Is there a gap in a weighted Fredkin chain?

Each site of an infinite chain has the states |u⟩, |d⟩, and H = Σhᵢ, where hᵢ acts on 3 consecutive sites as P₁ + P₂ + P₃, with orthogonal projectors on
P₁: |udu⟩ − 4|uud⟩
P₂: 2|dud⟩ − |udd⟩
P₃: the span of |duu⟩, |ddu⟩
Bound Δ, the infimum of the positive spectrum over all finite defects and domain walls between zero-energy states.

All bounds are rounded outwards (lower ones down, upper ones up). The percentage width comes from the printed bounds, as does the percentage after “at least”, which is rounded down.

The moves conserve the count N(d). Up to period 3, the repeating patterns on which no term acts are u and d.

Upper bounds. H maps a finite defect in such patterns only to other shapes and positions of it, and any positive level among these is at least Δ (z is the Bloch phase per step, tried at ±1). A search of hundreds of defects for low levels gave these examples:
- …uuu d uuu… only hops, in steps of 1. On it 17H = 34 − 4z − 4z⁻¹. At z = 1 this is 26/17.
- …ddd u ddd… only hops, in steps of 1. On it 5H = 10 − 2z − 2z⁻¹. At z = 1 this is 6/5.
- …uuu ddd… reaches more than 1000 shapes. Keeping 3, 10, 40, 200, 1000 of them, always adding the narrowest neighbour (widths up to 3, 5, 7, 9, 11), and minimizing ⟨H²⟩/⟨H⟩, which ignores zero modes, gives Δ ≤ 0.844, 0.77769, 0.777471, 0.777471, 0.777471.

On 4 sites, h₁+h₂ splits the strings on which it acts into connected classes:
uuud uudu uduu: [[16,−4,0], [−4,17,−4], [0,−4,18]]/17, characteristic polynomial (x − 1)(289x² − 578x + 256), eigenvalues (17 − √33)/17, 1, (17 + √33)/17
uudd udud: [[97,−54], [−54,73]]/85, characteristic polynomial 85x² − 170x + 49, eigenvalues (85 − 6√85)/85, (85 + 6√85)/85
uddu duud dudu: [[102,0,−34], [0,165,−20], [−34,−20,73]]/85, characteristic polynomial (x − 2)(85x² − 170x + 69), eigenvalues (85 − 4√85)/85, (85 + 4√85)/85, 2
uddd dudd ddud: [[1,−2,0], [−2,5,−2], [0,−2,9]]/5, characteristic polynomial (x − 1)(25x² − 50x + 1), eigenvalues (5 − 2√6)/5, 1, (5 + 2√6)/5
duuu (and 1 more with this spectrum): 1
dduu: 2

On 5 sites, h₁+h₂+h₃ has these lowest classes:
uuuud uuudu uuduu uduuu: [[16,−4,0,0], [−4,17,−4,0], [0,−4,34,−4], [0,0,−4,18]]/17, characteristic polynomial (x − 1)(289x³ − 1156x² + 1396x − 512), eigenvalues 0.711, 1, 1.18, 2.11
uuudd uudud uuddu uduud ududu: [[97,−54,0,0,0], [−54,153,0,−20,0], [0,0,182,0,−54], [0,−20,0,170,−20], [0,0,−54,−20,78]]/85, eigenvalues 0.610, 0.746, 1.90, 2.30, …
uuddd ududd uddud duudd dudud: [[97,−54,0,0,0], [−54,90,−34,0,0], [0,−34,170,0,−34], [0,0,0,182,−54], [0,0,−34,−54,141]]/85, eigenvalues 0.402, 1.10, 1.62, 2.19, …
udddu duddu dduud ddudu: [[102,−34,0,0], [−34,170,0,−34], [0,0,250,−20], [0,−34,−20,158]]/85, characteristic polynomial 425x⁴ − 3400x³ + 9712x² − 11648x + 4912, eigenvalues 1.00, 1.61, 2.39, 3.00
udddd duddd ddudd dddud: [[1,−2,0,0], [−2,5,−2,0], [0,−2,10,−2], [0,0,−2,9]]/5, characteristic polynomial (x − 1)(25x³ − 100x² + 97x − 2), eigenvalues 0.0211, 1, 1.59, 2.39
duuuu (and 1 more with this spectrum): 1

A short certificate, checked exactly, is M = 0.3{h₁,h₂} + 0.7{h₂,h₃} + {h₁,h₃} + ΣᵢΣ_P aᵢ(P) Pᵢ ≥ 0, where h = ΣP:
projector | a₁, a₂, a₃ | 1 − Σa
P₁ | 0.17, 0.2, 0.18 | 0.45
P₂ | 0.05, 0.6, −0.1 | 0.45
P₃ | 0.29, 0.2, 0.06 | 0.45
The anticommutators have total weight 1 at each distance up to 2, as in H², and farther terms commute and have products ≥ 0. So the translates of M add up to at most H² − 0.45H, and Δ ≥ 0.45.

Lower bounds. Let εₘ be the least nonzero level of m consecutive terms with open ends. Terms more than 2 apart commute, so their products are ≥ 0, and ‖h‖ ≤ 1. Squaring the block and adding its translates, as Knabe did, then gives Δ ≥ (mεₘ − 2²)/(m − 2), which no length below makes positive. More flexibly, a semidefinite program makes Σᵢⱼhᵢhⱼ/(m − |i − j|) − γΣhᵢ/m + Y⊗1 − 1⊗Y ≥ 0 on the block, where Y acts on the excited states of m − 1 terms, within each class of strings that they connect. Over all translates Y cancels and only distant products are missing, so H² ≥ γH and Δ ≥ γ.
m | largest matrix | εₘ ≥ | in the class of | unknowns in Y | γ | seconds
3 | 5 | 0.0210 | udddd | 24 | 0.702 | 0.04
4 | 9 | 0.0211 | uddddd | 74 | 0.7731 | 0.08
5 | 14 | 0.0211 | udddddd | 230 | 0.77681 | 0.1
6 | 28 | 0.0211 | uddddddd | 762 | 0.777435 | 0.4
7 | 48 | 0.0211 | udddddddd | – | not run | 0.05
8 | 90 | 0.0211 | uddddddddd | – | not run | 0.09
9 | 165 | 0.0211 | udddddddddd | – | not run | 0.2

What mattered at m = 6. Each version of that inequality is limited by a worst block state (uncertified), whose products at distance 0, 1, … add up to about the best γ, in units of its energy. With Y = 0 it has 43, 55, 2, <1, ≈0, ≈0% of its energy on successive terms, whereas Y forces equal shares.
version | % of its energy in the leading parts of h | products by distance | γ
Y = 0 | P₂: 64, P₃: 36 | 1.000, −1.265, 0.114, ≈0, ≈0, ≈0 | none
no products beyond distance 2 | P₁: 94, P₂: 5, P₃: 1 | 1.000, −0.348, 0.059 | 0.711
full | P₁: 95, P₂: 3, P₃: 2 | 1.000, −0.328, 0.052, 0.050, 0.003, 0.001 | 0.777435

So 0.777435 ≤ Δ ≤ 0.777471, a width of 0.0046% of the upper bound. The level ε₉ ≤ 0.0212, with 44, 54, 2, <1, ≈0, ≈0, ≈0, ≈0, ≈0% of its energy on successive terms, lies at least 97% below Δ: the ends put it inside the bulk gap.